Onsager's bound for 180 ions in a round harmonic trap

180 classical point ions move in three dimensions, each of charge q = 1. A pair at distance r has the energy qq′/r, and the trap gives each particle ρ²/2, where ρ is its distance from the centre. A charge 5 of the same sign is fixed at the centre. Enclose the lowest energy E₀.

Bounds are rounded outwards (lower ones down, upper ones up). Gaps come from the printed bounds.

Onsager's idea is to smear each charge over a ball of radius a. By Newton's theorem that can only lower the repulsions, and it adds the self-energy 3q²/(5a). The result is a charged fluid, whose energy is convex in its density, so it can't lie below the fluid's equilibrium.

The fluid. A layer that encloses the charge y balances at ρ³ = y, and adds (3/2)(y²)^(1/3) per unit charge, whose integral is 0.9(y⁵)^(1/3). Here y runs from 5 to 185, so ρ runs from 1.71 to 5.698 and the energy is 5392.668.

Smearing also raises a particle's trap energy by (3/10)qa². The two costs are least at a³ = q, when the ball has the fluid's density, and then total 0.9q²/a. So a = 1, and with the unrounded a each particle costs 0.9. Subtracting 162.000 gives E₀ ≥ 5230.66.

The best of 147 numerical descents gives 5230.66 ≤ E₀ ≤ 5233.24. Its particles lie at these ρ:
fluid | crystal | 2a | median distance to the nearest particle
1.71–5.70 | 17 at 2.22–2.40, 54 at 3.27–4.13, 109 at 4.83–5.11 | 2.00 | 1.64

Overlapping balls account for 17.1% of the gap (uncertified, from unrounded values): 720 pairs within 2.00, the closest at 1.45. The rest is the smeared crystal's energy above the fluid's. Relative to the correlation energy, 159.4, by which the crystal undercuts the 5392.668 of the fluid, the gap is 1.6%. Other shapes, each at its best size, do no better:
smearing | lower bound | gap
hollow spheres | 5222.5 | 6.7%
Gaussian clouds | 5225.17 | 5.1%

By the virial theorem the trap holds a third of E₀, so in any ground state its energy is between 1743.55 and 1744.42, and the root-mean-square ρ between 4.4014 and 4.4026.